Borromean windows of ABCD and its parts, in Morse wells

Particles move in the three-dimensional continuum at zero total momentum, with H = Σkᵢpᵢ² + gΣxᵢⱼ v(rᵢⱼ), p = −i∇ and v(r) = 2 exp(−2r) − exp(−r). Here k = ħ²/2m is 1 for A, 1 for B, 1/5 for C and 1 for D, and x is 1 for AB, 0.42 for AC, 0.7 for AD, 0.3 for BC, 0.8 for BD and 0.6 for CD. For ABC, ABD, ACD, BCD and ABCD, numbered as written, bound the critical g above which H has negative spectrum. Which can be bound while none of their parts is?

Bounds are rounded outwards (lower ones down, upper ones up), which can only narrow a proved window. The table's ratios come from the printed bounds, and are also rounded outwards.

Counting nodes at zero energy shows that p² + gv first binds at g₀ ∈ [2.3818, 2.3819]. So a pair binds at g₀(kᵢ + kⱼ)/x, which is in [4.763, 4.764] for AB, [6.805, 6.806] for AC, [6.805, 6.806] for AD, [9.527, 9.528] for BC, [5.954, 5.955] for BD and [4.763, 4.764] for CD.
If the kinetic energy T is at least Σaᵢⱼpᵢⱼ², with each pᵢⱼ conjugate to rᵢⱼ, then H ≥ 0 for g ≤ g₀ min(a/x). The naive shares (kᵢ + kⱼ)/(number of bodies − 1) drop each pair's overall motion, and Hall and Post's (kᵢ + kⱼ)(mᵢ + mⱼ)/Σm do not. Better still, take a simplex with squared edges Dᵢⱼ, put (Dⱼₗ − Dᵢₗ)/2Dᵢⱼ of each spectator's pₗ into pᵢⱼ, match T whenever pᵢ = −pⱼ and the rest vanish, and tune D until a is nearly proportional to x. Shares and their equations are exact rationals, used unrounded, and decimals of a/x are rounded down. In the other direction, a trial state has negative energy above g = ⟨T⟩/⟨−Σxv⟩.

ABC. For AB, AC and BC, the naive a/x = (1, 10/7, 2) gives 2.381, and Hall and Post's (4/7, 120/49, 24/7) gives only 1.361. Edges D₁₂ = 40, D₁₃ = 39 and D₂₃ = 42 give p₁₂ = (p₁ − p₂)/2 + (3/80)p₃, p₁₃ = (p₁ − p₃)/2 + (1/39)p₂ and p₂₃ = (p₂ − p₃)/2 − (1/84)p₁. Matching needs
a₁₂ + 0.2250 a₁₃ + 0.2620 a₂₃ ≈ 2
0.2139 a₁₂ + a₁₃ + 0.2382 a₂₃ ≈ 1.2
0.2889 a₁₂ + 0.2763 a₁₃ + a₂₃ ≈ 1.2
so T ≈ 1.706 p₁₂² + 0.7136 p₁₃² + 0.5100 p₂₃². Now a/x ≥ (1.705, 1.699, 1.700), and nothing binds up to 4.046.

ABD. For AB, AD and BD, the naive a/x = (1, 10/7, 5/4) gives 2.381, and Hall and Post's (4/3, 40/21, 5/3) gives 3.175. Edges D₁₂ = 22, D₁₃ = 27 and D₂₃ = 26 give p₁₂ = (p₁ − p₂)/2 − (1/44)p₃, p₁₃ = (p₁ − p₃)/2 + (2/27)p₂ and p₂₃ = (p₂ − p₃)/2 + (5/52)p₁. Matching needs
a₁₂ + 0.1814 a₁₃ + 0.1631 a₂₃ ≈ 2
0.2732 a₁₂ + a₁₃ + 0.3554 a₂₃ ≈ 2
0.2278 a₁₂ + 0.3296 a₁₃ + a₂₃ ≈ 2
so T ≈ 1.591 p₁₂² + 1.114 p₁₃² + 1.271 p₂₃². Now a/x ≥ (1.590, 1.591, 1.588), and nothing binds up to 3.782.

ACD. For AC, AD and CD, the naive a/x = (10/7, 10/7, 1) gives 2.381, and Hall and Post's (120/49, 40/49, 12/7) gives only 1.944. Edges D₁₂ = 55, D₁₃ = 70 and D₂₃ = 41 give p₁₂ = (p₁ − p₂)/2 − (29/110)p₃, p₁₃ = (p₁ − p₃)/2 − (1/10)p₂ and p₂₃ = (p₂ − p₃)/2 + (15/82)p₁. Matching needs
a₁₂ + (9/25) a₁₃ + 0.1005 a₂₃ ≈ 1.2
0.5831 a₁₂ + a₁₃ + 0.4664 a₂₃ ≈ 2
0.0559 a₁₂ + (4/25) a₁₃ + a₂₃ ≈ 1.2
so T ≈ 0.6910 p₁₂² + 1.140 p₁₃² + 0.9789 p₂₃². Now a/x ≥ (1.645, 1.629, 1.631), and nothing binds up to 3.879.

BCD. For BC, BD and CD, the naive a/x = (2, 5/4, 1) gives 2.381, and Hall and Post's (24/7, 5/7, 12/7) gives only 1.701. Edges D₁₂ = 50, D₁₃ = 58 and D₂₃ = 33 give p₁₂ = (p₁ − p₂)/2 − (1/4)p₃, p₁₃ = (p₁ − p₃)/2 − (17/116)p₂ and p₂₃ = (p₂ − p₃)/2 + (4/33)p₁. Matching needs
a₁₂ + 0.4180 a₁₃ + 0.1435 a₂₃ ≈ 1.2
(9/16) a₁₂ + a₁₃ + 0.3859 a₂₃ ≈ 2
(1/16) a₁₂ + 0.1249 a₁₃ + a₂₃ ≈ 1.2
so T ≈ 0.4992 p₁₂² + 1.332 p₁₃² + 1.002 p₂₃². Now a/x ≥ (1.664, 1.665, 1.670), and nothing binds up to 3.963.

ABCD. For AB, AC, AD, BC, BD and CD, the naive a/x = (2/3, 20/21, 20/21, 4/3, 5/6, 2/3) gives 1.587, and Hall and Post's (1/2, 15/7, 5/7, 3, 5/8, 3/2) gives only 1.190. Edges D₁₂ = 106, D₁₃ = 85, D₁₄ = 109, D₂₃ = 89, D₂₄ = 109 and D₃₄ = 76 give p₁₂ = (p₁ − p₂)/2 + (1/53)p₃, p₁₃ = (p₁ − p₃)/2 − (1/10)p₂ − (33/170)p₄, p₁₄ = (p₁ − p₄)/2 + (3/218)p₂ − (9/218)p₃, p₂₃ = (p₂ − p₃)/2 − (21/178)p₁ − (33/178)p₄, p₂₄ = (p₂ − p₄)/2 + (3/218)p₁ − (13/218)p₃ and p₃₄ = (p₃ − p₄)/2 + (3/19)p₁ + (5/38)p₂. Matching needs
a₁₂ + (9/25) a₁₃ + 0.2364 a₁₄ + 0.3819 a₂₃ + 0.2364 a₂₄ + 0.00069 a₃₄ ≈ 2
0.2315 a₁₂ + a₁₃ + 0.2930 a₁₄ + 0.1459 a₂₃ + 0.0054 a₂₄ + 0.1170 a₃₄ ≈ 1.2
(1/4) a₁₂ + 0.4818 a₁₃ + a₁₄ + 0.0045 a₂₃ + 0.2640 a₂₄ + 0.4328 a₃₄ ≈ 2
0.2692 a₁₂ + (4/25) a₁₃ + 0.0030 a₁₄ + a₂₃ + 0.3132 a₂₄ + 0.1357 a₃₄ ≈ 1.2
(1/4) a₁₂ + 0.0089 a₁₃ + 0.2640 a₁₄ + 0.4698 a₂₃ + a₂₄ + 0.3989 a₃₄ ≈ 2
0.00036 a₁₂ + 0.0936 a₁₃ + 0.2104 a₁₄ + 0.0990 a₂₃ + 0.1939 a₂₄ + a₃₄ ≈ 1.2
so T ≈ 1.235 p₁₂² + 0.5162 p₁₃² + 0.8586 p₁₄² + 0.3718 p₂₃² + 0.9895 p₂₄² + 0.7419 p₃₄². Now a/x ≥ (1.234, 1.229, 1.226, 1.239, 1.236, 1.236), and nothing binds up to 2.920.

Sums of correlated Gaussians (their number and time in brackets) give upper bounds. The last column is the critical g relative to the g at which one of the cluster's pairs first binds, so it is at most 1.
cluster | critical g ≥ | ≤, small basis | ≤, large basis | ratio
ABC | 4.046 | 4.814 (8, 0.1 s) | 4.734 (32, 1.1 s) | [0.849, 0.994]
ABD | 3.782 | 4.565 (8, 0.2 s) | 4.489 (32, 1.2 s) | [0.793, 0.943]
ACD | 3.879 | 4.708 (8, 0.1 s) | 4.617 (32, 1.1 s) | [0.814, 0.970]
BCD | 3.963 | 4.772 (8, 0.2 s) | 4.680 (32, 1.1 s) | [0.831, 0.983]
ABCD | 2.920 | 3.764 (10, 0.4 s) | 3.712 (48, 4.8 s) | [0.612, 0.780]
ABC is bound with no bound part for 4.734 < g ≤ 4.763. ABD is bound with no bound part for 4.489 < g ≤ 4.763. ACD is bound with no bound part for 4.617 < g ≤ 4.763. BCD is bound with no bound part for 4.680 < g ≤ 4.763. ABCD is bound with no bound part for 3.712 < g ≤ 3.782.